Casimir inequalities for a spin-½ Heisenberg strip with one site, one triangle and five squares per cell

Each site n ∈ ℤ has a spin Sₙ of length ½ (ħ = 1), and

H = Σₙ [Sₙ·Sₙ₊₂ + Sₙ·Sₙ₊₃ + Sₙ·Sₙ₊₄].

Bound the ground-state energy per site, e, in exact rationals by adding angular momenta.

Bounds and percentage ranges are rounded outwards (lower ends down, upper ends up), but a fraction's decimal after ≈ is rounded to the nearest. The gap and percentages come from the printed bounds.

Averaged over n, let x = ⟨Sₙ·Sₙ₊₂⟩, y = ⟨Sₙ·Sₙ₊₃⟩ and z = ⟨Sₙ·Sₙ₊₄⟩, so that e = x + y + z. A block here is two groups of spins, with one coupling inside each and one between them. The pairs in a group of total length A add up to [A(A + 1) − Σs(s + 1)]/2, and groups of lengths A ≥ B have a scalar product in [−B(A + 1), AB]. A block's lowest level is a linear inequality on the means, and a linear program combines these.

Single bonds give x ≥ −3/4, y ≥ −3/4 and z ≥ −3/4, so e ≥ −3/4 − 3/4 − 3/4 = −9/4 = −2.25.

Blocks of three spins:
- (S₁ + S₃ + S₅)² ≥ 3/4 (spin ½ or more) puts its three pairs' sum at or above (3/4 − 3×3/4)/2, so 2x + z ≥ −3/4 (the last optimum had −9/4).
- S₄·(S₁ + S₇) ≥ −½×(1 + 1), so y ≥ −1/2 (was −3/4).
- S₅·(S₁ + S₂) ≥ −½×(1 + 1), so y + z ≥ −1 (was −3/2).
Then e = (1/2)(2x + z) + (1/2)y + (1/2)(y + z) ≥ −3/8 − 1/4 − 1/2 = −9/8 = −1.125. An optimal point is x = −1/8, y = −1/2, z = −1/2.

Blocks of four spins:
- S₅·(S₁ + S₂ + S₈) ≥ −½×(3/2 + 1), so 2y + z ≥ −5/4 (was −3/2).
Then e = (1/2)(2x + z) + (1/2)(2y + z) ≥ −3/8 − 5/8 = −1. An optimal point is x = −1/6, y = −5/12, z = −5/12. Such blocks of five or six gain nothing in x, y and z alone.

Bring in the uncoupled p = ⟨Sₙ·Sₙ₊₁⟩, which must cancel in the end:
- With S₃ + S₄ + S₅ of length ½ or 3/2, (S₁ + S₇)·(S₃ + S₄ + S₅) + S₃·S₄ + S₃·S₅ + S₄·S₅ is at least −1 − 3/4 = −7/4 or −5/2 + 3/4 = −7/4, so 3x + 2y + 2z + 2p ≥ −7/4.
- With S₁ + S₃ of length 0 or 1, −2 S₂·(S₁ + S₃) + S₁·S₃ is at least 0 − 3/4 = −3/4 or −1 + 1/4 = −3/4, so x − 4p ≥ −3/4.
- S₅·(S₁ + S₂ + S₈ + S₉) ≥ −½×(2 + 1), so y + z ≥ −3/4 (was −5/6).
Then e = (2/7)(3x + 2y + 2z + 2p) + (1/7)(x − 4p) + (3/7)(y + z) ≥ −1/2 − 3/28 − 9/28 = −13/14 ≈ −0.9286. An optimal point is x = −5/28, y = −23/56, z = −19/56, p = 1/7.

Bring in the uncoupled q = ⟨Sₙ·Sₙ₊₆⟩, r = ⟨Sₙ·Sₙ₊₇⟩ and t = ⟨Sₙ·Sₙ₊₈⟩, which must cancel in the end:
- (S₁ + S₃ + S₄ + S₅ + S₇)² ≥ 3/4 (spin ½ or more) puts its ten pairs' sum at or above (3/4 − 5×3/4)/2, so 3x + 2y + 2z + 2p + q ≥ −3/2.
- With S₁ + S₃ of length 0 or 1, −2 S₉·(S₁ + S₃) + S₁·S₃ is at least 0 − 3/4 = −3/4 or −1 + 1/4 = −3/4, so x − 2q − 2t ≥ −3/4.
- With S₁ + S₂ + S₈ + S₉ of length 0, 1 or 2, 4 S₅·(S₁ + S₂ + S₈ + S₉) + S₁·S₂ + S₁·S₈ + S₁·S₉ + S₂·S₈ + S₂·S₉ + S₈·S₉ is at least 0 − 3/2 = −3/2, −4 − 1/2 = −9/2 or −6 + 3/2 = −9/2, so 8y + 8z + 2p + q + 2r + t ≥ −9/2.
- With S₁ + S₂ of length 0 or 1, −2 S₈·(S₁ + S₂) + S₁·S₂ is at least 0 − 3/4 = −3/4 or −1 + 1/4 = −3/4, so p − 2q − 2r ≥ −3/4.
Then e = (5/34)(3x + 2y + 2z + 2p) + (2/17)(3x + 2y + 2z + 2p + q) + (3/17)(x − 4p) + (1/34)(x − 2q − 2t) + (1/17)(8y + 8z + 2p + q + 2r + t) + (1/17)(p − 2q − 2r) ≥ −35/136 − 3/17 − 9/68 − 3/136 − 9/34 − 3/68 = −61/68 ≈ −0.8971. An optimal point is x = −15/68, y = −25/68, z = −21/68, p = 9/68, q = 1/4, r = 13/68, t = 1/68.

All two-group blocks of up to six among nine consecutive spins, with 8 unknowns, give e ≥ −0.8439 from 8 inequalities, a separate certificate that is not printed. The uncoupled p, q, r and t were picked with hindsight, by trying subsets of the means in this program's certificate.

From above, take products of blocks in which two groups at full length are coupled to their least total spin. The projection theorem gives the moments, and a bond between blocks has their product. Periods of 1, 2, 3, 4 and 6 sites were searched.
- Single spins, repeated every six sites: point S₁, S₂, S₃ up and S₄, S₅, S₆ down. Then x = (2×1/4 − 4×1/4)/6 = −1/12, y = −1/4 and z = (−4×1/4 + 2×1/4)/6 = −1/12, so e ≤ −5/12 ≈ −0.4167.
- Pairs, repeated every six sites: couple S₃ with S₆ to a singlet, so that ⟨S₃·S₆⟩ = −3/4; point S₁, S₂ up and S₄, S₅ down. Then x = (4×0 − 2×1/4)/6 = −1/12, y = (−4×1/4 − 3/4 + 0)/6 = −7/24 and z = (−2×1/4 + 4×0)/6 = −1/12, so e ≤ −11/24 ≈ −0.4583.
- Up to four spins, repeated every four sites: couple S₁ + S₆ (spin 1) with S₃ + S₄ (spin 1) to a singlet, so that, for example, ⟨S₁·S₃⟩ = −1/2. Then x = (−2×1/2 + 2×0)/4 = −1/4, y = (−2×1/2 + 2×0)/4 = −1/4 and z = 0, so e ≤ −1/2 = −0.5.

Numerically, weighted clusters of 13 spins certify e ≥ −0.761 (3 s), and a matrix-product state of bond dimension 32 certifies e ≤ −0.707 (0.8 s). The gap between the rational bounds −0.8439 (from all two-group blocks) and −1/2 is 0.344, about 49% of |e| ≈ 0.707. By the numerical bounds, the rational lower bound's own error is 24 to 40% of that gap.

The matrix-product state has x = −0.1256, y = −0.3450, z = −0.2371, p = 0.1398, q = 0.1693, r = 0.1550 and t = 0.0190 (uncertified). Its excess over −61/68, which includes its own error, is the sum of each inequality's slack times its multiplier:

inequality | slack | multiplier | product
3x + 2y + 2z + 2p ≥ −7/4 | 0.4886 | 5/34 | 0.0719
3x + 2y + 2z + 2p + q ≥ −3/2 | 0.4079 | 2/17 | 0.0480
x − 4p ≥ −3/4 | 0.0652 | 3/17 | 0.0115
x − 2q − 2t ≥ −3/4 | 0.2478 | 1/34 | 0.0073
8y + 8z + 2p + q + 2r + t ≥ −9/2 | 0.6211 | 1/17 | 0.0365
p − 2q − 2r ≥ −3/4 | 0.2412 | 1/17 | 0.0142

These products, from the rounded means, add up to 0.1894.

With coupling J on the z bonds, e = x + y + Jz. Keep to coupled pairs. Other blocks then matter too:
- S₄·(S₁ + S₂ + S₆ + S₇) ≥ −½×(2 + 1), so x + y ≥ −3/4.
- S₄·(S₁ + S₂ + S₇) ≥ −½×(3/2 + 1), so x + 2y ≥ −5/4.
- S₅·(S₁ + S₉) ≥ −½×(1 + 1), so z ≥ −1/2.

J | optimal x, y, z | e ≥
0 to 3/2 | −1/4, −1/2, −1/4 | −3/4 − (1/4)J
3/2 to 4 | −1/8, −1/4, −1/2 | −3/8 − (1/2)J